Klein–Gordon levels of a spinless particle in the exponential well, from both sides

In the continuum in two dimensions (ħ = c = 1, unit mass), (E − V)²ψ = (1 − ∇²)ψ with V = −e^(−0.05r). Bound the lowest positive E for m = 0, |m| = 1 and |m| = 2. Errors are relative to the binding energy 1 − E.

Bounds are rounded outwards (lower ones down, upper ones up). Errors come from the printed numbers.

In each sector, and for any φ(r), completing a square gives 1 − ∇² ≥ M = 1 + φ′ + (2|m| + 1)φ/r − φ². A solution needs (E − V)² ≥ M somewhere, and V ≤ 0, so E ≥ inf L with L = V + √M. From above, a trial energy E < 1 is at or above the level once ⟨(E − V)²⟩ ≥ 1 + ⟨p²⟩ in some state, so any reduced radial function u gives E ≤ ⟨V⟩ + √(1 + ⟨p²⟩ − ⟨V²⟩ + ⟨V⟩²). From a simple start, and with coefficients from convex optimization, each step adds the term that does best and can be rounded and proved in interval arithmetic, with near ties going to the shorter formula. A few of the others, picked by rank, are compared with it, using unrounded and uncertified optima. The tables give L at a few radii, the lower bound's error, and the time to round and prove it. Errors are measured from the middle of a validated node count's interval.

Take m = 0.
1. With φ = 0.3, M = 0.3/r + 0.91 and L ≥ 0.123, tightest at r ≈ 1.8.
2. Adding r e^(−0.1r) removes 96% of the error. That gain would be 99.5% as large with e^(−0.2r) and 50% with 1/(1 + r). With φ = 0.026 + 0.1524r e^(−0.1r), M = 0.026/r + 0.999324 + 0.3048e^(−0.1r) − 0.0231648r e^(−0.1r) − 0.02322576r²e^(−0.2r) and L ≥ 0.1717, tightest at r ≈ 0.99 and 4.1.
3. Adding r/√(25 + r²) removes 78% of the error. That gain would be 75% as large with r e^(−r) and 30% with 1/(0.2 + r). With φ = 0.0009 + 0.327r e^(−0.1r) − 0.711r/√(25 + r²), φ′ + φ/r = 0.0009/r + 0.0327(20 − r)e^(−0.1r) − 0.711(50 + r²)/(25 + r²)^(3/2) and L ≥ 0.17326, tightest at r ≈ 0.34, 1.7 and 4.4.
A node count gives 0.1736994 < E < 0.1736995.
step | L(0.3) | L(1.1) | L(2.3) | L(4) | L(7) | error | time
1 | 0.397 | 0.141 | 0.129 | 0.174 | 0.271 | 6.1% | 20 ms
2 | 0.1867 | 0.1718 | 0.1730 | 0.1717 | 0.1859 | 0.24% | 60 ms
3 | 0.17330 | 0.17338 | 0.17336 | 0.17336 | 0.18309 | 0.053% | 0.2 s
u = √r e^(−0.34r) has ⟨p²⟩ = 0.1156, ⟨V⟩ = −4624/5329 ≈ −0.8677 and ⟨V²⟩ = 1156/1521 ≈ 0.7600, so the root is about 1.0529 and E ≤ 0.186 (1.5%). u = √r e^(−0.626√(r² + 16)) has ⟨p²⟩ ≈ 0.1134749, ⟨V⟩ ≈ −0.8794889 and ⟨V²⟩ ≈ 0.7775989, so the root is about 1.0532695 and E ≤ 0.173781 (0.0099%). The Schrödinger level, near 0.17707 with its rest mass, is too high by about 0.41%.

Take |m| = 1.
1. With φ = 0.4, M = 1.2/r + 0.84 and L ≥ 0.247, tightest at r ≈ 3.6.
2. Adding e^(−0.2r) removes 96% of the error. That gain would be 95% as large with r e^(−0.05r). With φ = 0.72 − 0.7107e^(−0.2r), M = 2.16/r + 0.4816 − 2.1321e^(−0.2r)/r + 1.165548e^(−0.2r) − 0.50509449e^(−0.4r) and L ≥ 0.2781, tightest at r ≈ 1.2 and 4.9.
3. Adding e^(−0.05r) removes 68% of the error. That gain would be 98% as large with r/√(400 + r²). With φ = 0.96 − 0.56e^(−0.2r) − 0.3731e^(−0.05r), M = 2.88/r + 0.0784 − 1.1193e^(−0.05r)/r + 0.735007e^(−0.05r) − 0.13920361e^(−0.1r) − 1.68e^(−0.2r)/r + 1.1872e^(−0.2r) − 0.417872e^(−0.25r) − 0.3136e^(−0.4r) and L ≥ 0.27891, tightest at r ≈ 2.3 and 6.0.
A node count gives 0.2792873 < E < 0.2792874.
step | L(1) | L(2.5) | L(4.1) | L(6.1) | L(9) | error | time
1 | 0.477 | 0.266 | 0.250 | 0.281 | 0.349 | 4.5% | 10 ms
2 | 0.2783 | 0.2792 | 0.2784 | 0.2790 | 0.2904 | 0.16% | 60 ms
3 | 0.28480 | 0.27895 | 0.27919 | 0.27892 | 0.28103 | 0.052% | 0.1 s
u = r^(3/2) e^(−0.43r) has ⟨p²⟩ = 0.1849, ⟨V⟩ ≈ −0.79768 and ⟨V²⟩ = 3418801/5308416 ≈ 0.64403, so the root is about 1.08497 and E ≤ 0.2873 (1.1%). u = r^(3/2) e^(−0.735√(r² + 36)) has ⟨p²⟩ ≈ 0.1821846, ⟨V⟩ ≈ −0.8057586 and ⟨V²⟩ ≈ 0.6540357, so the root is about 1.0850787 and E ≤ 0.279321 (0.0047%).

Take |m| = 2.
1. With φ = 0.5, M = 2.5/r + 0.75 and L ≥ 0.337, tightest at r ≈ 5.5.
2. Adding r/√(100 + r²) removes 97% of the error. That gain would be 99.9% as large with r e^(−0.05r). With φ = 0.1 + 0.7615r/√(100 + r²), M = 0.5/r + 0.99 + 4.569/√(100 + r²) − 0.1523r/√(100 + r²) − 0.57988225r²/(100 + r²) − 0.7615r²/(100 + r²)^(3/2) and L ≥ 0.36147, tightest at r ≈ 3.9 and 8.3.
3. Adding r/√(4 + r²) removes 54% of the error. That gain would be 88% as large with 1/(5 + r). With φ = 0.002 + 0.73r/√(100 + r²) + 0.1183r/√(4 + r²), φ′ + 5φ/r = 0.01/r + 3.65(120 + r²)/(100 + r²)^(3/2) + 0.1183(24 + 5r²)/(4 + r²)^(3/2) and L ≥ 0.36182, tightest at r ≈ 3.6 and 7.3.
A node count gives 0.3621235 < E < 0.3621236.
step | L(2) | L(3.8) | L(5.6) | L(7.8) | L(10) | error | time
1 | 0.509 | 0.360 | 0.338 | 0.358 | 0.393 | 3.9% | 20 ms
2 | 0.3730 | 0.36150 | 0.36190 | 0.36152 | 0.36224 | 0.10% | 70 ms
3 | 0.36379 | 0.36183 | 0.36202 | 0.36187 | 0.36360 | 0.048% | 0.2 s
u = r^(5/2) e^(−0.49r) has ⟨p²⟩ = 0.2401, ⟨V⟩ ≈ −0.74188 and ⟨V²⟩ ≈ 0.55823, so the root is about 1.11007 and E ≤ 0.3682 (0.95%). u = r^(5/2) e^(−0.823√(r² + 64)) has ⟨p²⟩ ≈ 0.2344209, ⟨V⟩ ≈ −0.7466556 and ⟨V²⟩ ≈ 0.5624504, so the root is about 1.1088125 and E ≤ 0.362157 (0.0052%).

Without the node counts, the best bounds above put the steps from one of these levels to the next between 0.10512 and 0.10607, and between 0.08249 and 0.08325.